Inner projections for two charged anyons with statistics parameter 2/5 in a trap

Two anyons in a plane gain the phase exp(iπα), α = 2/5, on exchange, and their wavefunction vanishes at contact. They have H = ½(p₁² + p₂² + r₁² + r₂²) + V in oscillator units, with V = 3/r at distance r. E is the third level with relative angular momentum α and an unexcited centre of mass.

Bounds are rounded outwards (lower ones down, upper ones up). Gaps come from the printed numbers.

Write the state as f(r) times the free r^(2/5) exp(−r²/4). On f, H = 12/5 + K + V, and means ⟨…⟩ have the weight r^(9/5) exp(−r²/2). Here Krᵏ = k rᵏ − k(k + 4/5) rᵏ⁻², so Kr = −(9/5)/r + r, Kr² = −28/5 + 2r², Kr³ = −(57/5)r + 3r³ and Kr⁴ = −(96/5)r² + 4r⁴. Its levels are 0, 2, 4, 6, 8, … ⟨Krᵏ⟩ = 0 and ⟨r⟩ = μ = √2 Γ(19/10)/Γ(7/5) ≈ 1.532963 give ⟨r⁻¹⟩ = (5/9)μ, ⟨r²⟩ = 14/5, ⟨r³⟩ = (19/5)μ, ⟨r⁴⟩ = 336/25, ⟨r⁵⟩ = (551/25)μ, ⟨r⁶⟩ = 11424/125, ⟨r⁷⟩ = (21489/125)μ, ⟨r⁸⟩ = 502656/625 and ⟨r⁹⟩ = (1052961/625)μ.

Schwarz's inequality gives V ≥ |g⟩⟨g|/⟨g²/V⟩ for any g. Choosing g = (K − ε)f makes this weaker repulsion solvable: it lifts as many of K's levels above ε as the quadratic form G = ⟨fg⟩ + ⟨g²/V⟩ has negative directions. Try f = 1 − (5/7)r² + (25/336)r⁴, with Kf = 4 − (20/7)r² + (25/84)r⁴ and 1/V = r/3:
⟨f²⟩ = ⟨1 − (10/7)r² + (775/1176)r⁴ − (125/1176)r⁶ + (625/112896)r⁸⟩ = 1 − 4 + 62/7 − 68/7 + 187/42 = 25/42
⟨rf²⟩ = ⟨r − (10/7)r³ + (775/1176)r⁵ − (125/1176)r⁷ + (625/112896)r⁹⟩ = μ − (38/7)μ + (17081/1176)μ − (7163/392)μ + (7163/768)μ = (14425/12544)μ.
So G ≈ 0.58761(ε − 4)² − 0.59524(ε − 4), negative from 4.000 to 5.013. Hence E − 12/5 ≥ 5.012.

At ε = 5.636, one of three levels must be lifted:
f = 1 + 0.269r + 0.715r² − 1.25r³ + 0.305r⁴
g = −0.4842/r − 9.64 + 13.002916r − 8.45574r² + 3.295r³ − 0.49898r⁴
⟨fg⟩ ≈ −2.55806
⟨g²/V⟩ ≈ 2.55646.
G ≈ −0.00160 < 0, so E − 12/5 ≥ 5.636. Bazley's projection on 3, 4, 8, 16 and 32 of K's eigenfunctions gives 5.477, 5.581, 5.638, 5.655 and 5.6633.

Building f from the first n of 1, r, r², …, with Rayleigh–Ritz in the same, encloses E − 12/5. Gaps are relative to V's shift of this level, about 1.67.
n | lower | upper | gap | time
6 | 5.66953 | 5.67034 | 0.049% | 20 ms
8 | 5.6701876045 | 5.6701876124 | 4.7×10⁻⁷% | 30 ms
So 8.0701876045 ≤ E ≤ 8.0701876124.